Sum-rule bounds on the polarizability of AsSe⁺

AsSe⁺ has a bond of 2.08 Å, with z pointing from As to Se. Ĥ is the Coulomb Hamiltonian of 8 electrons (58 more are frozen) in 8 orbitals: 14σ² 15σ² 7π⁴ of Hartree–Fock (RHF) in aug-cc-pVDZ, and the 4 virtual combinations spanning their coupled response to an electric field along z. Its rounded integrals define a finite-basis problem, not the continuum one. Energies are in Eh, with totals counted from E(RHF) = −4633.715 Eh. The Fock levels are 14σ −0.931 (58% on As), 15σ −0.681 (52% on As), 7π −0.635 (67% on Se), v₁ −0.231, v₂ −0.052 and v₃ 0.200. Percentages are uncertified weights of orbitals on atoms and, below, of vectors in excitations i → a of the RHF determinant (only the largest are listed).

ψ is the lowest of 492 ¹A₁ states (in C₂v). An excited state n, at ω above it, has strength s = |⟨n|Z|ψ⟩|², where Z sums the electrons' coordinates. Bound α_zz = 2Σs/ω in atomic units, from the sums m_k = Σsωᵏ, which are expectation values in ψ, and a sharp floor under ω. Bounds are rounded outwards. Widths are taken from the printed bounds; other table entries, intermediate steps and diagnostics use unrounded values.

Z takes ψ into 491 excited ¹A₁ states, as 48% 7π → v₁ and 41% 15σ → v₂. The lowest (96% 7π → v₁) has ω ≥ Δ = 0.184. Both ψ and Δ come from an untimed diagonalization, and are then verified. The sums are m₀ = 12.3542, m₁ = 5.09301, m₂ = 2.16952 and m₃ = 0.976096. Putting every ω at Δ gives Unsöld's α_zz ≤ 2m₀/Δ = 24.708/0.184 ≈ 135. The mean is a₁ = m₁/m₀ = 0.41225, so by convexity α_zz ≥ 24.708/0.41225 ≈ 59.9. With the variance b₁² = m₂/m₀ − a₁² ≈ 0.00566, the worst case is a 2×2 matrix with elements a₁, b₁ and a* that has one level at Δ. That needs a* = 0.184 + 0.00566/(0.41225 − 0.184) ≈ 0.2088, so α_zz ≤ 24.708/(0.41225 − 0.00566/0.2088) ≈ 64.2. From m₃ the true element is a₂ ≈ 0.7562, and 24.708/(0.41225 − 0.00566/0.7562) ≈ 61.0 is a lower bound again. In general the sums through m_2k fix k Lanczos steps, and α_zz = 2m₀/(a₁ − b₁²/(a₂ − b₂²/…)). As the derivatives of 1/ω alternate in sign, this is too low when cut off after a_k (Gauss), and too high when closed by the a* that puts a pole at Δ (Radau):
k | a_k | b_k | a* | α_zz ≥ | ≤ | width/middle
1 | 0.4122 | 0.07524 | 0.2088 | 59.9 | 64.2 | 6.9%
2 | 0.7562 | 0.5705 | 0.7786 | 61.0 | 62.5 | 2.4%
3 | 1.468 | 0.6711 | 0.8376 | 61.51 | 62.04 | 0.86%
4 | 1.758 | 0.7048 | 0.7237 | 61.67 | 61.85 | 0.29%
5 | 2.107 | 0.7627 | 0.6046 | 61.706 | 61.749 | 0.070%
6 | 2.227 | 0.8832 | 0.6649 | 61.7121 | 61.7221 | 0.016%

The 6 steps take 2 ms. At k = 2, Gauss puts the rounded strengths 11.84 at 0.397 and 0.52 at 0.772, and Radau 0.66 at 0.184, 11.65 at 0.422 and 0.04 at 1.341. The uncertified spectrum's main lines are 2.10 at 0.289 (74% 7π → v₁), 9.49 at 0.431 (73% 15σ → v₂) and 0.575 at 0.443 (47% 7π² → v₁²). Radau's pole at Δ gives 12% of its bound, but that level is dark. The upper side has 53% of the unrounded slack. The oscillator strengths sum to 2m₁ = 10.2, against 8 active electrons, and Kirkwood's continuum formula 4m₀²/8 = 76.31 is no lower bound here: it exceeds the upper one.

For comparison, coupled Hartree–Fock with all electrons and all of aug-cc-pVDZ gives α_zz = 64.8 (uncertified). At a frequency ν < 0.184, 2/ω becomes 1/(ω − ν) + 1/(ω + ν). At k = 6, the ν² coefficient of α_zz lies in [425.1, 427.8], and α_zz(ν) in:
ν | k = 1 | k = 2 | k = 6
0.055 | [61.0, 66.3] | [62.2, 64.2] | [63.030, 63.051]
0.11 | [64.5, 75.0] | [66.0, 70.5] | [67.419, 67.516]
0.17 | [72.2, 150.0] | [74.5, 115.1] | [77.9, 80.2]

Changing As–Se from 2.08 Å, with new orbitals:
As–Se | Δ | m₀ | a₁ | b₁ | α_zz at k = 1 | at k = 6
1.80 Å | 0.240 | 10.70 | 0.4444 | 0.0632 | [48.1, 49.9] | [48.9021, 48.9056]
2.40 Å | 0.137 | 14.14 | 0.3830 | 0.0864 | [73.8, 83.6] | [77.538, 77.569]

So α_zz rises at each step from 1.80 Å to 2.40 Å.